Slowest relaxation of a stirred mixture of 3 species

N particles react by
2A ⇌ 2C, k = 4 forward, 1 back
A + C ⇌ 2B, k = 1 forward, 2 back
A + C ⇌ 2C, k = 2 forward, 1 back
at rates k·nn′/N, or k·n(n − 1)/N for like reactants. Bound the master equation's least nonzero decay rate Δ, over all compositions, as N → ∞.

All bounds are rounded outwards (lower ones down, upper ones up). The percentage width comes from the printed bounds.

Write dp/dt = −Hp/N. Detailed balance holds at A:B:C = 1:1:2, so H is similar to a sum of positive terms hᵢⱼ, one for each pair of particles. Two particles: H = [[8,0,0,−2], [0,3,−4,−2], [0,−1,4,0], [−8,−2,0,4]] on AA,AC,BB,CC; and H = 0 on any other pair. So a pair term has norm at most 10.637.

Upper bounds. The fractions obey a′ = −8a² − 3ac + 2b² + 3c², b′ = 2ac − 4b², c′ = 8a² + ac + 2b² − 3c². Near an equilibrium, linear observables are eigenfunctions up to an error of order 1/√N, so each nonzero eigenvalue x of the linearized dynamics is at least Δ. Its matrix is minus the Jacobian. For example, by composition A:B:C,
1:1:2 has [[22,−4,−9], [−4,8,−2], [−18,−4,11]]/4, x(4x² − 41x + 80) = 0, so Δ ≤ (41 − √401)/8 ≤ 2.6219.

Lower bounds. H² sums products of pair terms that coincide (≥ 0), share one particle (T) or are disjoint (R ≥ 0). If T + tR ≥ κH for n particles and some fixed t, averaging over the n-subsets of N particles gives T + tR(n − 3)/(N − 3) ≥ κH(N − 2)/(n − 2). For large N the left side is at most H², so Δ ≥ κ/(n − 2). For n = 3, κ is the least generalized eigenvalue away from the zero mode. On the classes of connected states on which H acts:
AAA,AAC,ABB,ACC,BBC,CCC: H = [[24,0,0,−2,0,0], [0,14,−4,−2,0,−6], [0,−2,4,0,0,0], [−24,−4,0,10,−4,−6], [0,0,0,−2,4,0], [0,−8,0,−4,0,12]], T = [[384,0,0,−44,8,12], [0,146,−44,−18,8,−72], [0,−22,4,2,0,12], [−528,−36,8,118,−28,−66], [48,8,0,−14,4,6], [96,−96,32,−44,8,108]], 2κ⁵ − 69κ⁴ + 729κ³ − 2180κ² − 1856κ + 768 = 0, κ = −0.9228
AAB,ABC,BBB,BCC: H = [[8,0,0,−2], [0,3,−12,−2], [0,−1,12,0], [−8,−2,0,4]], T = [[0,0,0,0], [0,8,−96,0], [0,−8,96,0], [0,0,0,0]], κ²(κ − 8) = 0, κ = 0
That proves nothing.
For n = 4, t = 1, κ is the least generalized eigenvalue away from the zero mode. On the classes of connected states on which H acts:
the 9 states connected to AAAA: κ = 1.453
AAAB,AABC,ABBB,ABCC,BBBC,BCCC: H = [[24,0,0,−2,0,0], [0,14,−12,−2,0,−6], [0,−2,12,0,0,0], [−24,−4,0,10,−12,−6], [0,0,0,−2,12,0], [0,−8,0,−4,0,12]], T + R = [[384,0,0,−44,24,12], [0,162,−228,−18,24,−72], [0,−38,108,2,0,12], [−528,−36,24,134,−180,−66], [48,8,0,−30,108,6], [96,−96,96,−44,24,108]], 2κ⁵ − 101κ⁴ + 1929κ³ − 17356κ² + 73408κ − 116736 = 0, κ = 4.395
So Δ ≥ 0.726.

Lower bounds on Δ as n grows. Knabe's version uses only the n-particle gap ε and the pair term's norm, and the other columns are κ/(n − 2):
n | largest matrix | gap ε of H ≥ | Knabe (ε − 10.637)/(n − 2) | t = 0 | t = 1 | t = 100 | seconds
3 | 6 | 3.206 | none | fails (≈ −0.92) | fails (≈ −0.92) | fails (≈ −0.92) | 0.01
4 | 9 | 6.241 | none | fails (≈ −0.25) | 0.726 | 1.54 | 0.02
5 | 12 | 7.936 | none | 0.572 | 1.00 | 2.01 | 0.02
7 | 20 | 11.95 | 0.2626 | 0.685 | 1.40 | 2.44 | 0.02
10 | 36 | 19.73 | 1.13 | 0.752 | 1.85 | 2.593 | 0.03
15 | 72 | 34.11 | 1.80 | 0.798 | 2.24 | 2.6172 | 0.05
25 | 182 | 60.87 | 2.18 | 0.832 | 2.43 | 2.6197 | 0.3

So 2.6197 ≤ Δ ≤ 2.6219, a width of 0.084% of the upper bound. A worst state (uncertified) at n = 25, t = 100 has mean composition 24:27:49%, against 25:25:50% for the best equilibrium above.